Spin conditions in density-matrix bounds: BiF, (8e, 6o)

The bond length is set to 2.05 Å. H is the Coulomb Hamiltonian of 8 electrons in the 6 natural orbitals of a CASSCF/def2-SVP (core potential on Bi) solution, averaged equally over ³A₂ and ¹A₂, with 12 inner orbitals (7 a₁, 1 a₂, 2 b₁, 2 b₂) kept full. This finite model is defined by its integrals in double precision, and its lower bounds say nothing about the continuum.

Orbitals (C2v labels; main atomic weights):
1 (b₁), 2 (b₂): F 2pπ
3 (a₁): σ; F 2p 79%, Bi 6p 17%
4 (b₁), 5 (b₂): Bi 6pπ
6 (a₁): σ*; Bi 6p 59%, F 2p 13%, non-valence 23%

The determinant Φ with occupations |222110⟩ and unpaired spins up lies at −312.9216 hartree. E is H's lowest triplet eigenvalue, in millihartree (mEh) from there, and −E will be called the correlation energy. How much does each way of imposing the spin tighten the lower bound, and can the bounds order the triplet and the singlet of this H?

Energy bounds are rounded outwards (lower ones down, upper ones up). The gaps and percentages that follow come from the printed numbers, and are rounded up where marked ≤.

⟨H⟩ is linear in the one- and two-electron density matrices (the moments), so its minimum under conditions that every state obeys is a lower bound, here certified in interval arithmetic. The minimizing moments are called the optimum. With annihilators a, occupations n = a†a and their total N, ⟨B†B⟩ ≥ 0 for any linear combination B of monomials aa (D), a†a† (Q) or a†a (G). For aaa (T1) or a†aa (T2), the three-electron terms cancel in ⟨B†B + BB†⟩ ≥ 0. T2′ is ⟨B†B + CC†⟩ ≥ 0, where C is of type a†aa and B adds single annihilators to it.

Full CI (28 ³A₂ functions) gives a state Ψ with the leading weights |222110⟩ 0.979, |220112⟩ 0.014, |121211⟩ 0.0026, |211121⟩ 0.0026, |221111⟩ 0.00043, |120212⟩ 0.00026 and occupations 1.996, 1.996, 1.966, 1.003, 1.003, 0.035. Ψ proves E ≤ −31.076 and is numerically exact, so a lower bound's gap to that is its own slack. The lowest singlet (¹A₁, led by |222200⟩ 0.489, |222020⟩ 0.489) is at most 6.313 and the lowest quintet (⁵B₁, led by |212111⟩ 0.977, |211112⟩ 0.013) is at most 476.9.

With only ⟨X(N − 8)⟩ = 0, for X = 1 or a†a, every spin is admitted. ⟨X(S_z − 1)⟩ = 0 admits every S ≥ 1. ⟨S²⟩ = 2 on spin-averaged moments admits mixtures, such as 2/3 singlet and 1/3 quintet (2/3×0 + 1/3×6 = 2). Those trial states give 2/3×6.313 + 1/3×476.9 ≈ 163.2, which is above E, so this mixture does no harm. One can also fix ⟨S²⟩ together with any S_z of the triplet. In the top component, S_z = 1, which is Ψ's and has 5 ↑ and 3 ↓ electrons, ⟨S₋S₊⟩ = 2 − 1×2 = 0, so ⟨XS₊⟩ = 0 as well.

Lower bounds on E, with gaps over the correlation energy:
imposed | moments | DQG | DQG+T1 | DQG+T1+T2′ | seconds | ⟨S²⟩ at DQG
no spin | 120 | −31.996 (3.0%) | −31.569 (1.6%) | −31.126 (0.16%) | 0.06/0.1/0.4 | 2.01
S², averaged | 120 | −31.985 (2.9%) | −31.451 (1.2%) | −31.126 (0.16%) | 0.06/0.09/0.3 | 2.00
S_z = 1 alone | 276 | −31.199 (0.40%) | −31.192 (0.37%) | −31.078 (≤ 0.0065%) | 0.1/0.3/1.4 | 2.00
S², S_z = 0 | 276 | −31.743 (2.1%) | −31.394 (1.0%) | −31.110 (0.11%) | 0.1/0.3/1.6 | 2.00
S², S_z = 1, S₊ | 276 | −31.199 (0.40%) | −31.192 (0.37%) | −31.078 (≤ 0.0065%) | 0.1/0.3/1.7 | 2.00

The top component closes 86% of the averaged DQG gap.

Even in the top component, the DQG optimum violates T1, for example on orbitals 1, 2 [F 2pπ], 3 [σ] and 6 [σ*]. Take B₁ = a₃↓a₂↓a₂↑, B₂ = a₃↓a₁↓a₁↑ and B₃ = a₆↓a₆↑a₃↓ (braces are anticommutators).
rounded mean of | Ψ | DQG
{B₁†, B₁} = n₂↑n₂↓n₃↓ + (1−n₂↑)(1−n₂↓)(1−n₃↓) = 1 − n₂↑ − n₂↓ − n₃↓ + n₂↑n₂↓ + n₂↑n₃↓ + n₂↓n₃↓ | 0.981317 | 0.981137
{B₂†, B₂} = n₁↑n₁↓n₃↓ + (1−n₁↑)(1−n₁↓)(1−n₃↓) | 0.981317 | 0.981137
{B₃†, B₃} = n₃↓n₆↑n₆↓ + (1−n₃↓)(1−n₆↑)(1−n₆↓) | 0.000248 | 0.000226
{B₁†, B₂} = [n₃↓ + (1−n₃↓)]a†₂↑a†₂↓a₁↓a₁↑ = a†₂↑a†₂↓a₁↓a₁↑ | 0.000122 | 0.000121
{B₁†, B₃} = [n₃↓ + (1−n₃↓)]a†₂↑a†₂↓a₆↓a₆↑ = a†₂↑a†₂↓a₆↓a₆↑ | −0.010944 | −0.010882
{B₂†, B₃} = [n₃↓ + (1−n₃↓)]a†₁↑a†₁↓a₆↓a₆↑ = a†₁↑a†₁↓a₆↓a₆↑ | −0.010944 | −0.010882
For B = B₁ + B₂ + 78B₃, the last column gives ⟨B†B + BB†⟩ = 0.981137 + 0.981137 + 6084×0.000226 + 2×0.000121 − 156×0.010882 − 156×0.010882 = −0.057684, against 0.057182 in Ψ. Alone, this 3×3 block gains next to nothing.

There too, the DQG optimum violates T2, for example on orbitals 1 [F 2pπ], 3 [σ], 4 [Bi 6pπ] and 6 [σ*]. Take B₁ = a†₆↑a₃↓a₁↓ and B₂ = a†₁↑a₄↓a₁↓.
rounded mean of | Ψ | DQG
{B₁†, B₁} = n₁↓n₃↓(1−n₆↑) + (1−n₁↓)(1−n₃↓)n₆↑ = n₆↑ + n₁↓n₃↓ − n₁↓n₆↑ − n₃↓n₆↑ | 0.979749 | 0.979520
{B₂†, B₂} = (1−n₁↑)n₁↓n₄↓ + n₁↑(1−n₁↓)(1−n₄↓) | 0.000034 | 0.000029
{B₁†, B₂} = [n₁↓ + (1−n₁↓)]a†₁↑a†₃↓a₆↑a₄↓ = a†₁↑a†₃↓a₆↑a₄↓ | 0.005620 | 0.005894
In the last column the cross term's size exceeds the Cauchy–Schwarz limit √(0.979520×0.000029) = 0.005330. For B = B₁ − 131B₂, ⟨B†B + BB†⟩ = 0.979520 + 17161×0.000029 − 262×0.005894 = −0.067039, against 0.090783 in Ψ. Alone, this 2×2 block gains next to nothing.

With averaged moments, the DQG optimum violates T1, for example on orbitals 3 [σ], 4 [Bi 6pπ] and 6 [σ*]. Take B₁ = a₆↑a₄↑a₃↓ and B₂ = a₆↑a₄↓a₃↑.
rounded mean of | averaged Ψ | DQG
{B₁†, B₁} = n₃↓n₄↑n₆↑ + (1−n₃↓)(1−n₄↑)(1−n₆↑) = 1 − n₃↓ − n₄↑ − n₆↑ + n₃↓n₄↑ + n₃↓n₆↑ + n₄↑n₆↑ | 0.0030 | 0.0019
{B₂†, B₂} = n₃↑n₄↓n₆↑ + (1−n₃↑)(1−n₄↓)(1−n₆↑) | 0.0004 | −0.0004
{B₁†, B₂} = [n₆↑ + (1−n₆↑)]a†₃↓a†₄↑a₄↓a₃↑ = a†₃↓a†₄↑a₄↓a₃↑ | −0.0002 | 0.0017
The last column's −0.0004 for B₂ is already impossible, and the cross term makes it worse. For B = B₁ − B₂, ⟨B†B + BB†⟩ = 0.0019 − 0.0004 − 2×0.0017 = −0.0019, against 0.0038 in the averaged Ψ.

The singlet is bounded with averaged moments and ⟨S²⟩ = 0. With the top component's bounds and the two trial energies, that encloses its height above the triplet.
conditions | singlet ≥ | at least | at most
DQG | 5.927 | 5.927 − (−31.076) = 37.003 | 6.313 − (−31.199) = 37.512
DQG+T1 | 5.983 | 5.983 − (−31.076) = 37.059 | 6.313 − (−31.192) = 37.505
DQG+T1+T2′ | 6.272 | 6.272 − (−31.076) = 37.348 | 6.313 − (−31.078) = 37.391
DQG proves that the triplet is the lower of the two in these orbitals, and the last rung pins the splitting to a width of 0.043, or 0.12% of the trial energies' difference.